Stretching zero-point energy of thioacetone

Consider the 9 bonds of thioacetone (SMILES CC(C)=S), leaving out all other motion: 1 and 2 are C–C (1.506 Å, a = 1.82 Å⁻¹); 3 is C–S (1.634 Å, a = 1.76 Å⁻¹); 4 and 5 are C–H (1.097 Å, a = 1.92 Å⁻¹); 6, 7, 8 and 9 are C–H (1.105 Å, a = 1.95 Å⁻¹). With Δrᵢ a bond's extension and aᵢ its Morse parameter, let xᵢ = aᵢΔrᵢ ∈ ℝ, pᵢ = −i∂/∂xᵢ and yᵢ = 1 − exp(−xᵢ). Wilson's kinetic matrix and B3LYP/def2-SVP force constants, rounded and without couplings under 0.4%, give symmetric matrices g and f. In cm⁻¹, H = p·gp + y·fy, with

p·gp = 9.31(p₁² + p₂²) + 5.98p₃² + 66.8(p₄² + p₅²) + 68.9(p₆² + p₇² + p₈² + p₉²) − 4p₁p₂ − 4.8(p₁p₃ + p₂p₃) − 3.6(p₁p₄ + p₂p₅) − 3.4(p₁p₆ + p₁p₇ + p₂p₈ + p₂p₉) − 3.5(p₄p₆ + p₄p₇ + p₅p₈ + p₅p₉) − 3(p₆p₇ + p₈p₉),
y·fy = 34700(y₁² + y₂²) + 52300y₃² + 37300(y₄² + y₅²) + 34100(y₆² + y₇² + y₈² + y₉²) + 3800y₁y₂ + 6300(y₁y₃ + y₂y₃) + 470(y₁y₄ + y₂y₅) + 1300(y₁y₆ + y₁y₇ + y₂y₈ + y₂y₉) + 410(y₆y₇ + y₈y₉).

Bound its lowest eigenvalue E. All claims are about this model, not about experiment.

Bounds, including any figure marked "at least", are rounded outwards (lower ones down, upper ones up); within lower bounds, ε and d·η/2 are rounded up, and the bonds' energies down. The percentages below come from the printed numbers.

Uncoupled, each bond would be a Morse oscillator with energy √(gᵢᵢfᵢᵢ) − gᵢᵢ/4, in all 2·566.054 + 557.749 + 2·1561.793 + 4·1515.580 = 10875.763. Since |2gᵢⱼpᵢpⱼ| ≤ ε(gᵢᵢpᵢ² + gⱼⱼpⱼ²) for ε = |gᵢⱼ|/√(gᵢᵢgⱼⱼ), and likewise for f, paying for the cross terms leaves the shares (0.254, 0.254, 0.356, 0.875, 0.875, 0.884, 0.884, 0.884, 0.884) of the gᵢᵢ and (0.826, 0.826, 0.852, 0.993, 0.993, 0.974, 0.974, 0.974, 0.974) of the fᵢᵢ. So E ≥ 2·259.75 + 307.46 + 2·1456.75 + 4·1407.07 = 9368.74, and with one quantum in bond 1 the next level is at least 9884.69.

Completing a square with any vector field F(x) gives p·gp ≥ div F − F·g⁻¹F. Take F = N(y − η) for a matrix N with diagonal d, so that div F = Σdᵢ(1 − yᵢ), and put η = f⁻¹d/2. What remains is a quadratic form, and

E ≥ tr N − d·η/2 whenever f − Nᵀg⁻¹N ⪰ 0.

For N = diag(317.2, 317.2, 329.6, 1488.3, 1488.3, 1458.6, 1458.6, 1458.6, 1458.6) that matrix has the pivots 20600, 20100, 24800, 3560, 3520, 2310, 1510, 1840, 6.85, and E ≥ 9775 − 92.98. The choice N = √(gf) makes the matrix vanish. Its trace is half the sum of the harmonic frequencies 776.1, 1210.3, 1255.7, 3016.4, 3016.7, 3089.5, 3089.5, 3180.3, 3180.3, which before their rounding is at least 10907.44. It has d = (545.30, 545.30, 532.80, 1577.86, 1577.86, 1532.08, 1532.08, 1532.08, 1532.08) and η = (0.00615, 0.00615, 0.00435, 0.0211, 0.0211, 0.0222, 0.0222, 0.0222, 0.0222), whose unrounded values give d·η/2 ≤ 105.90.

From above, take the product of exp(−bᵢ(1 − mᵢ)xᵢ + bᵢyᵢ), with b = (61.05, 61.05, 93.52, 23.63, 23.63, 22.25, 22.25, 22.25, 22.25) and means ⟨y⟩ = m = (0.00645, 0.00645, 0.00457, 0.0211, 0.0211, 0.0222, 0.0222, 0.0222, 0.0222). Its energy is 5386.22 (kinetic) + 5385.38 (variances) + 106.22 (m·fm). Ritz's method multiplies it by polynomials in y. Each distance below is to the best opposite bound, 10801.54 or 10801.85, relative to the anharmonic correction 105.90.

method | bound | distance | time
N diagonal | ≥ 9682.02 | 1060% | 40 ms
N on bonds that meet (39 entries) | ≥ 10798.1 | 3.5% | 70 ms
N full (81 entries) | ≥ 10801.54 | 0.29% | 70 ms
degree 0 (1 function) | ≤ 10877.9 | 72% | 70 ms
degree 2 (55 functions) | ≤ 10808.0 | 6.1% | 70 ms
degree 4 (715 functions) | ≤ 10802.36 | 0.77% | 100 ms
degree 6 (5005 functions) | ≤ 10801.85 | 0.29% | 400 ms

Temple's inequality cannot start, since 9884.69 is 917 below the trial energy. So 10801.54 ≤ E ≤ 10801.85 for thioacetone, and the uncoupled value is too high by at least 73.

Forcing some entries of N to zero, and maximizing its trace again, shows what the 5 kinds of pair with the largest |NᵢⱼNⱼᵢ| are worth; the loss is the fall in the lower bound. Couplings are relative to the geometric mean of the diagonal, and the correlation of the y's is the Ritz state's.

pairs | bonds | in g | in f | correlation | loss
(1,3) (2,3) | C–C, C–S | −0.322 | 0.074 | −0.211 | 230
(1,2) | C–C, C–C | −0.215 | 0.055 | −0.147 | 110
(1,4) (2,5) | C–C, C–H | −0.072 | 0.007 | −0.036 | 83
(4,6) (4,7) (5,8) (5,9) | C–H, C–H | −0.026 | 0 | −0.013 | 110
(1,6) (1,7) (2,8) (2,9) | C–C, C–H | −0.067 | 0.019 | −0.039 | 90

For other masses, recalculate the full N, and the Ritz value at degree 6 with b and m adapted to the new g. A deuteron on bond 4 makes g₄₄ = 35.99 and 10388.05 ≤ E ≤ 10388.36. A deuteron on bond 6 makes g₆₆ = 37.12 and 10400.44 ≤ E ≤ 10400.75. In this model deuterium therefore prefers bond 4 (C–H), by at least 12 cm⁻¹.

Gaps and ratios use the printed bounds unless stated. Intermediate decimals and uncertified values are each rounded from full precision. The final lower bound is that of the full N, kept to eight decimals.